Is the CCSD density matrix that of any state? The hydroperoxide ion (HOO⁻) with O1–O2 at 2.5 Å, (14e, 9o)

The model geometry is Cs, with these bond lengths in Å: O1–O2 1.49; O1–H 0.96. Angle: H–O1–O2 99°. From there O1–O2 is set to 2.5 Å, the pieces moving rigidly. H is the Coulomb Hamiltonian of 14 electrons in the 9 natural orbitals of a ¹A′ CASSCF/cc-pVDZ solution, with 2 inner orbitals (2 a′) kept full. This finite model is defined by its integrals in double precision, and its lower bounds say nothing about the continuum.

Orbitals (Cs labels; main atomic weights):
1 (a″): π(O1–O2); O1 2p 74%, O2 2p 26%
2 (a′): mainly s; O1 2s 54%, O2 2s 39%
3 (a′): on O2; O2 2p 63%, O2 2s 22%
4 (a′): σ*(O1–O2); O2 2s 39%, O2 2p 37%
5 (a″): π*(O1–O2); O2 2p 74%, O1 2p 26%
6 (a′): σ(O1–H); O1 2p 65%, H 1s 31%
7 (a′): σ(O1–O2); O1 2p 60%, O2 2p 40%
8 (a′): σ*(O1–O2); O2 2p 59%, O1 2p 39%
9 (a′): σ*(O1–H); H 1s 59%, O1 2p 25%

The determinant Φ with occupations |222222200⟩ lies at −149.9715 hartree. E is H's lowest singlet eigenvalue, in millihartree (mEh) from there, and −E will be called the correlation energy. Which positivity conditions do the CCSD moments break, and does that take the CCSD energy below E?

Energy bounds are rounded outwards (lower ones down, upper ones up), and the Hartree–Fock, MP2, CCSD and CCSD(T) energies towards E. The bounds' gaps, and the percentages that follow, come from the printed numbers.

⟨H⟩ is linear in the one- and two-electron density matrices (the moments), so its minimum under conditions that every state obeys is a lower bound, here certified in interval arithmetic. The minimizing moments are called the optimum. With annihilators a, occupations n = a†a and their total N, ⟨B†B⟩ ≥ 0 for any linear combination B of monomials aa (D), a†a† (Q) or a†a (G). For aaa (T1) or a†aa (T2), the three-electron terms cancel in ⟨B†B + BB†⟩ ≥ 0. The moments are spin-invariant, and obey the sum rules ⟨X(N − 14)⟩ = ⟨XS_z⟩ = 0 for X = 1 or a†a.

Full CI (302 ¹A′ functions) gives a state Ψ with the leading weights |222222200⟩ 0.757, |222222020⟩ 0.226, |222220202⟩ 0.0081, |222220022⟩ 0.0028, |222221111⟩ 0.0025, |222202220⟩ 0.0012. Ψ proves E ≤ −179.287 and is numerically exact, so a lower bound's gap to that is its own slack. MP2, CCSD (iterated from the CISD amplitudes) and CCSD(T) are floating-point values for the same H, on the restricted Hartree–Fock solution that Φ relaxes to. Its HOMO–LUMO gap is 0.36 hartree. In mEh from Φ, it lies at −29.635, MP2 at −127.952, CCSD at −177.625 and CCSD(T) at −181.768.

The CCSD moments are symmetrized matrix elements between its left (Λ) and right states. They obey the sum rules and give its energy, but since the two states differ, squares need not be positive. Like the optima, they are uncertified. In this selection, n with no arrow counts both spins.
rounded mean of | Ψ | CCSD | DQG+T1+T2 | DQG
n₁ | 2.000 | 2.000 | 1.999 | 1.992
n₂ | 1.999 | 1.999 | 1.999 | 1.998
n₃ | 1.999 | 1.999 | 1.998 | 1.984
n₄ | 1.999 | 1.999 | 1.998 | 1.990
n₅ | 1.998 | 1.998 | 1.996 | 1.981
n₆ | 1.975 | 1.976 | 1.975 | 1.970
n₇ | 1.539 | 1.535 | 1.540 | 1.559
n₈ | 0.466 | 0.470 | 0.469 | 0.490
n₉ | 0.026 | 0.025 | 0.027 | 0.037
a†₈↑a†₈↓a₇↓a₇↑ | −0.418 | −0.420 | −0.416 | −0.394
a†₉↑a†₉↓a₆↓a₆↑ | −0.104 | −0.104 | −0.104 | −0.111
a†₈↑a†₈↓a₅↓a₅↑ | −0.030 | −0.028 | −0.034 | −0.060

An eigenvalue is the least value of a condition's mean square over B with coefficients of norm 1. For the CCSD moments:
condition | eigenvalue | its operator B
D | −0.00029 | 0.68 a₉↓a₈↑ − 0.68 a₉↑a₈↓ + 0.24 a₉↓a₉↑ + …
Q | −0.00038 | 0.62 a†₇↑a†₇↓ + 0.35 a†₈↑a†₈↓ − 0.32 a†₆↑a†₆↓ + 0.32 a†₇↑a†₈↓ − 0.32 a†₇↓a†₈↑ + …
G | −0.0012 | 0.57 a†₆↑a₉↑ + 0.57 a†₆↓a₉↓ + 0.36 a†₇↑a₈↑ + 0.36 a†₇↓a₈↓ + 0.18 a†₈↑a₇↑ + …
T1 | −0.00044 | 0.59 a₉↑a₈↓a₇↑ − 0.58 a₉↑a₈↑a₇↓ + 0.29 a₉↑a₈↓a₃↑ − 0.25 a₉↑a₈↑a₃↓ − 0.19 a₉↑a₈↓a₄↑ + …
T2 | −0.0018 | 0.57 a†₇↓a₈↓a₈↑ − 0.46 n₈↓a₇↑ − 0.44 n₈↑a₇↑ + 0.44 n₇↓a₇↑ − 0.12 n₉↓a₇↑ + …

CCSD violates D, for example on orbitals 6 [σ(O1–H)], 8 [σ*(O1–O2)] and 9 [σ*(O1–H)]. Take B₁ = a₈↑a₆↑ and B₂ = a₉↑a₈↑.
rounded mean of | Ψ | CCSD
B₁†B₁ = n₆↑n₈↑ | 0.22938 | 0.23440
B₂†B₂ = n₈↑n₉↑ | 0.00314 | −0.00002
B₁†B₂ = −n₈↑a†₆↑a₉↑ | −0.00315 | 0.00572
The last column's −0.00002 for B₂ is already impossible, and the cross term makes it worse. For B = B₁ − 25B₂, ⟨B†B⟩ = 0.23440 − 625×0.00002 − 50×0.00572 = −0.06410, against 2.34938 in Ψ.

CCSD violates Q, for example on orbitals 6 [σ(O1–H)], 7 [σ(O1–O2)] and 9 [σ*(O1–H)]. Take B₁ = a†₇↑a†₉↑ and B₂ = a†₆↑a†₇↑.
rounded mean of | Ψ | CCSD
B₁†B₁ = (1−n₇↑)(1−n₉↑) = 1 − n₇↑ − n₉↑ + n₇↑n₉↑ | 0.22663 | 0.23200
B₂†B₂ = (1−n₆↑)(1−n₇↑) = 1 − n₆↑ − n₇↑ + n₆↑n₇↑ | 0.00296 | −0.00005
B₁†B₂ = (1 − n₇↑)a†₆↑a₉↑ | 0.00331 | −0.00567
The last column's −0.00005 for B₂ is already impossible, and the cross term makes it worse. For B = B₁ + 24B₂, ⟨B†B⟩ = 0.23200 − 576×0.00005 − 48×0.00567 = −0.06896, against 2.09047 in Ψ.

CCSD violates G, for example on orbitals 6 [σ(O1–H)], 7 [σ(O1–O2)], 8 [σ*(O1–O2)] and 9 [σ*(O1–H)]. Take B₁ = a†₉↑a₇↓, B₂ = a†₉↑a₈↓ and B₃ = a†₆↑a₈↓.
rounded mean of | Ψ | CCSD
B₁†B₁ = n₇↓(1−n₉↑) = n₇↓ − n₇↓n₉↑ | 0.76059 | 0.75549
B₂†B₂ = n₈↓(1−n₉↑) = n₈↓ − n₈↓n₉↑ | 0.22839 | 0.23360
B₃†B₃ = (1−n₆↑)n₈↓ = n₈↓ − n₆↑n₈↓ | 0.00377 | 0.00060
B₁†B₂ = (1 − n₉↑)a†₇↓a₈↓ | 0.00017 | 0.00415
B₁†B₃ = a†₇↓a₉↑a†₆↑a₈↓ = a†₆↑a†₇↓a₉↑a₈↓ | −0.02622 | −0.02189
B₂†B₃ = −n₈↓a†₆↑a₉↑ | −0.00318 | 0.00570
For B = B₁ − B₂ + 28B₃, the last column gives ⟨B†B⟩ = 0.75549 + 0.23360 + 784×0.00060 − 2×0.00415 − 56×0.02189 − 56×0.00570 = −0.09385, against 2.65408 in Ψ.

CCSD violates T1, for example on orbitals 2 [mainly s], 6 [σ(O1–H)], 8 [σ*(O1–O2)] and 9 [σ*(O1–H)]. Take B₁ = a₈↑a₆↑a₂↑ and B₂ = a₉↑a₈↑a₂↑ (braces are anticommutators).
rounded mean of | Ψ | CCSD
{B₁†, B₁} = n₂↑n₆↑n₈↑ + (1−n₂↑)(1−n₆↑)(1−n₈↑) = 1 − n₂↑ − n₆↑ − n₈↑ + n₂↑n₆↑ + n₂↑n₈↑ + n₆↑n₈↑ | 0.22907 | 0.23414
{B₂†, B₂} = n₂↑n₈↑n₉↑ + (1−n₂↑)(1−n₈↑)(1−n₉↑) | 0.00308 | −0.00004
{B₁†, B₂} = −[n₂↑n₈↑ − (1−n₂↑)(1−n₈↑)]a†₆↑a₉↑ = (1 − n₂↑ − n₈↑)a†₆↑a₉↑ | −0.00315 | 0.00572
The last column's −0.00004 for B₂ is already impossible, and the cross term makes it worse. For B = B₁ − 24B₂, ⟨B†B + BB†⟩ = 0.23414 − 576×0.00004 − 48×0.00572 = −0.06346, against 2.15435 in Ψ.

CCSD violates T2, for example on orbitals 1 [π(O1–O2)], 6 [σ(O1–H)], 7 [σ(O1–O2)], 8 [σ*(O1–O2)] and 9 [σ*(O1–H)]. Take B₁ = a†₉↑a₆↑a₁↑, B₂ = a†₈↑a₇↑a₁↑, B₃ = a†₇↓a₈↓a₁↑ and B₄ = a†₆↓a₉↓a₁↑.
rounded mean of | Ψ | CCSD
{B₁†, B₁} = n₁↑n₆↑(1−n₉↑) + (1−n₁↑)(1−n₆↑)n₉↑ = n₉↑ + n₁↑n₆↑ − n₁↑n₉↑ − n₆↑n₉↑ | 0.98662 | 0.98697
{B₂†, B₂} = n₁↑n₇↑(1−n₈↑) + (1−n₁↑)(1−n₇↑)n₈↑ | 0.76660 | 0.76446
{B₃†, B₃} = n₁↑(1−n₇↓)n₈↓ + (1−n₁↑)n₇↓(1−n₈↓) | 0.22978 | 0.23210
{B₄†, B₄} = n₁↑(1−n₆↓)n₉↓ + (1−n₁↑)n₆↓(1−n₉↓) | 0.01196 | 0.01148
{B₁†, B₂} = −[n₁↑ + (1−n₁↑)]a†₆↑a†₈↑a₉↑a₇↑ = −a†₆↑a†₈↑a₉↑a₇↑ | −0.01604 | −0.01450
{B₁†, B₃} = −[n₁↑ + (1−n₁↑)]a†₆↑a†₇↓a₉↑a₈↓ = −a†₆↑a†₇↓a₉↑a₈↓ | 0.02622 | 0.02189
{B₁†, B₄} = [n₁↑ + (1−n₁↑)]a†₆↑a†₆↓a₉↓a₉↑ = a†₆↑a†₆↓a₉↓a₉↑ | −0.10363 | −0.10350
{B₂†, B₃} = [n₁↑ + (1−n₁↑)]a†₇↑a†₇↓a₈↓a₈↑ = a†₇↑a†₇↓a₈↓a₈↑ | −0.41828 | −0.42017
{B₂†, B₄} = −[n₁↑ + (1−n₁↑)]a†₆↓a†₇↑a₉↓a₈↑ = −a†₆↓a†₇↑a₉↓a₈↑ | 0.02622 | 0.02189
{B₃†, B₄} = −[n₁↑ + (1−n₁↑)]a†₆↓a†₈↓a₉↓a₇↓ = −a†₆↓a†₈↓a₉↓a₇↓ | −0.01604 | −0.01450
For B = B₁ + 3B₂ + 6B₃ + 9B₄, the last column gives ⟨B†B + BB†⟩ = 0.98697 + 9×0.76446 + 36×0.23210 + 81×0.01148 − 6×0.01450 + 12×0.02189 − 18×0.10350 − 36×0.42017 + 54×0.02189 − 108×0.01450 = −0.04479, against 0.10540 in Ψ.

The lower bounds L are:
conditions | L | gap over −E | seconds
DQ | −444.292 | 148% | 0.6
DQG | −184.432 | 2.9% | 0.8
DQG+T1 | −181.929 | 1.5% | 1.7
DQG+T1+T2 | −179.522 | 0.13% | 17
Each comes with an identity ⟨H⟩ − L = a sum of squares, which holds for any moments that obey the sum rules. Split by condition, the certificates found give, in mEh:
certificate | moments | D | Q | G | T1 | T2 | rounding | ⟨H⟩ − L
DQ | Ψ | 9.778 | 255.226 | – | – | – | 0.001 | 265.005
DQ | CCSD | 9.414 | 257.253 | – | – | – | 0.000 | 266.667
DQG | Ψ | 0.927 | 2.032 | 2.185 | – | – | 0.001 | 5.145
DQG | CCSD | 1.109 | 2.194 | 3.504 | – | – | 0.000 | 6.807
DQG+T1 | Ψ | 0.000 | 1.017 | 1.106 | 0.519 | – | 0.000 | 2.642
DQG+T1 | CCSD | 0.000 | 1.390 | 2.355 | 0.559 | – | 0.000 | 4.304
DQG+T1+T2 | Ψ | 0.000 | 0.077 | 0.051 | 0.010 | 0.096 | 0.001 | 0.235
DQG+T1+T2 | CCSD | 0.000 | 0.084 | 0.690 | 0.010 | 1.113 | 0.000 | 1.897

CCSD is at least 1.662 mEh above E (about 0.93% of −E), although no state has its moments. Only DQG+T1+T2 shows that CCSD(T) is below E, and puts it at least 2.246 mEh below (about 1.3% of −E). MP2 is at least 51.335 mEh above E (about 29% of −E).